26 free fermions in a dodecomino

A B · C ·
· D E F G
H I J · ·
K L · · ·

A to L are unit squares. Spinless fermions fill the lowest 26 levels λₙ of the continuum −∇² in their union, which has hard walls. Bound each level and the total energy. Which level is sin πx sin πy?

Bounds are rounded outwards (lower ones down, upper ones up). Gaps and percentages come from the printed bounds.

With area 12, the Li–Yau bound on the sum is 2π×26²/12 ≥ 353.9. Cutting the region into rectangles, and freeing each side that isn't entirely wall, lowers every level. A rectangle's levels are π² times the sum of (half-waves/length)² along x and y:

piece | size | hard on | levels/π²
AB | 2×1 | left, right, top | (1/2)² + (1/2)² = 1/2; 1 + (1/2)² = 5/4; (1/2)² + (3/2)² = 5/2; (3/2)² + (1/2)² = 5/2; too high: 1 + (3/2)² = 13/4
C | 1×1 | left, right, top | 1 + (1/2)² = 5/4; too high: 1 + (3/2)² = 13/4
D | 1×1 | left | (1/2)² + 0 = 1/4; (1/2)² + 1 = 5/4; (3/2)² + 0 = 9/4; too high: (3/2)² + 1 = 13/4
EJ | 1×2 | bottom, top | 0 + (1/2)² = 1/4; 0 + 1 = 1; 1 + (1/2)² = 5/4; 1 + 1 = 2; 0 + (3/2)² = 9/4; too high: 1 + (3/2)² = 13/4
F | 1×1 | bottom | 0 + (1/2)² = 1/4; 1 + (1/2)² = 5/4; 0 + (3/2)² = 9/4; too high: 1 + (3/2)² = 13/4
G | 1×1 | right, bottom, top | (1/2)² + 1 = 5/4; too high: (3/2)² + 1 = 13/4
HIKL | 2×2 | left, bottom | (1/4)² + (1/4)² = 1/8; (1/4)² + (3/4)² = 5/8; (3/4)² + (1/4)² = 5/8; (3/4)² + (3/4)² = 9/8; (1/4)² + (5/4)² = 13/8; (5/4)² + (1/4)² = 13/8; (3/4)² + (5/4)² = 17/8; (5/4)² + (3/4)² = 17/8; (1/4)² + (7/4)² = 25/8; (5/4)² + (5/4)² = 25/8; (7/4)² + (1/4)² = 25/8; too high: (3/4)² + (7/4)² = 29/8

Hard partitions raise every level:

piece | size | levels/π²
AB | 2×1 | (1/2)² + 1 = 5/4; 1 + 1 = 2; (3/2)² + 1 = 13/4; (1/2)² + 2² = 17/4; too high: 1 + 2² = 5
C, J | 1×1 | 1 + 1 = 2; too high: 1 + 2² = 5
DEFG | 4×1 | (1/4)² + 1 = 17/16; (1/2)² + 1 = 5/4; (3/4)² + 1 = 25/16; 1 + 1 = 2; (5/4)² + 1 = 41/16; (3/2)² + 1 = 13/4; (1/4)² + 2² = 65/16; (7/4)² + 1 = 65/16; (1/2)² + 2² = 17/4; too high: (3/4)² + 2² = 73/16
HIKL | 2×2 | (1/2)² + (1/2)² = 1/2; (1/2)² + 1 = 5/4; 1 + (1/2)² = 5/4; 1 + 1 = 2; (1/2)² + (3/2)² = 5/2; (3/2)² + (1/2)² = 5/2; 1 + (3/2)² = 13/4; (3/2)² + 1 = 13/4; (1/2)² + 2² = 17/4; 2² + (1/2)² = 17/4; (3/2)² + (3/2)² = 9/2; too high: 1 + 2² = 5

Crouzeix–Raviart levels μₙ on triangles of diameter at most h give 1/λₙ ≤ 1/μₙ + (0.1893h)² (Liu). This proves λ₂₉ ≥ 41.2, which lets the Lehmann–Goerisch method turn 28 piecewise polynomial Ritz functions into lower bounds. Level by level, there are four lower bounds and two upper ones:

n | ≥ cut | ≥ enclosing 5×4 box | ≥ Liu | ≥ Lehmann | ≤ Ritz | ≤ partitioned
1 | 1.23 | 1.01 | 3.52 | 3.5591 | 3.5592 | 4.94
2 | 2.46 | 2.19 | 5.36 | 5.3888 | 5.3889 | 10.49
3 | 2.46 | 2.86 | 7.91 | 8.0090 | 8.0092 | 12.34
4 | 2.46 | 4.04 | 8.99 | 9.0947 | 9.0949 | 12.34
5 | 4.93 | 4.16 | 10.28 | 10.3653 | 10.3654 | 12.34
6 | 6.16 | 5.94 | 11.51 | 11.6045 | 11.6047 | 12.34
7 | 6.16 | 6.02 | 12.42 | 12.5002 | 12.5003 | 15.43
8 | 9.86 | 6.93 | 13.79 | 13.9017 | 13.9019 | 19.74
9 | 11.10 | 7.13 | 15.02 | 15.1217 | 15.1218 | 19.74
10 | 12.33 | 8.78 | 16.54 | 16.6679 | 16.6681 | 19.74
11 | 12.33 | 9.10 | 17.46 | 17.5959 | 17.5960 | 19.74
12 | 12.33 | 10.26 | 19.60 | 19.7392 | 19.7393 | 19.74
13 | 12.33 | 10.48 | 20.74 | 21.0294 | 21.0296 | 24.68
14 | 12.33 | 11.44 | 21.51 | 21.7214 | 21.7216 | 24.68
15 | 12.33 | 11.86 | 22.56 | 22.8014 | 22.8016 | 25.30
16 | 16.03 | 12.33 | 24.98 | 25.3068 | 25.3070 | 32.08
17 | 16.03 | 13.42 | 26.22 | 26.5786 | 26.5789 | 32.08
18 | 19.73 | 14.82 | 27.64 | 27.9841 | 27.9844 | 32.08
19 | 20.97 | 15.42 | 28.77 | 29.1291 | 29.1294 | 32.08
20 | 20.97 | 15.81 | 29.74 | 30.1570 | 30.1575 | 40.10
21 | 22.20 | 16.18 | 30.12 | 30.5585 | 30.5592 | 40.10
22 | 22.20 | 16.67 | 31.47 | 31.9253 | 31.9262 | 41.95
23 | 22.20 | 17.00 | 33.63 | 34.1284 | 34.1300 | 41.95
24 | 24.67 | 18.97 | 35.11 | 35.6999 | 35.7020 | 41.95
25 | 24.67 | 19.73 | 36.52 | 37.2021 | 37.2050 | 41.95
26 | 30.84 | 19.76 | 38.25 | 39.0928 | 39.1001 | 44.42

Below, bracketing sums the cut and partitioned columns, and the finer Liu row and the last row sum theirs. The other rows are separate runs. Rows with a polynomial degree use Lehmann–Goerisch and Ritz, on meshes that are plain or graded towards the re-entrant corners. Liu's totals are compared with the last upper bound.

method | size | total ≥ | total ≤ | gap/upper | time
bracketing | 7 and 5 pieces | 361 | 675 | 47% | –
Liu, h = 0.35 | 532 edges | 470.1 | – | 16% | 80 ms
Liu, h = 0.088 | 9040 edges | 549.6 | – | 1.3% | 1.4 s
degree 2 | 149 functions | no bound, as Ritz value 28 is 45.14 | 594.0 | – | 10 ms
degree 3 | 367 functions | 507 | 560 | 9.5% | 40 ms
degree 3, graded | 1081 functions | 534 | 559 | 4.5% | 0.1 s
degree 5, graded | 5151 functions | 556.862 | 556.883 | 0.0038% | 0.7 s

The function sin πx sin πy vanishes on every grid line, so 2π² = 19.739… is an exact level. Only the enclosure of λ₁₂ contains it, so it is that level, and simple. It has 12 nodal domains, which is all that Courant's theorem allows.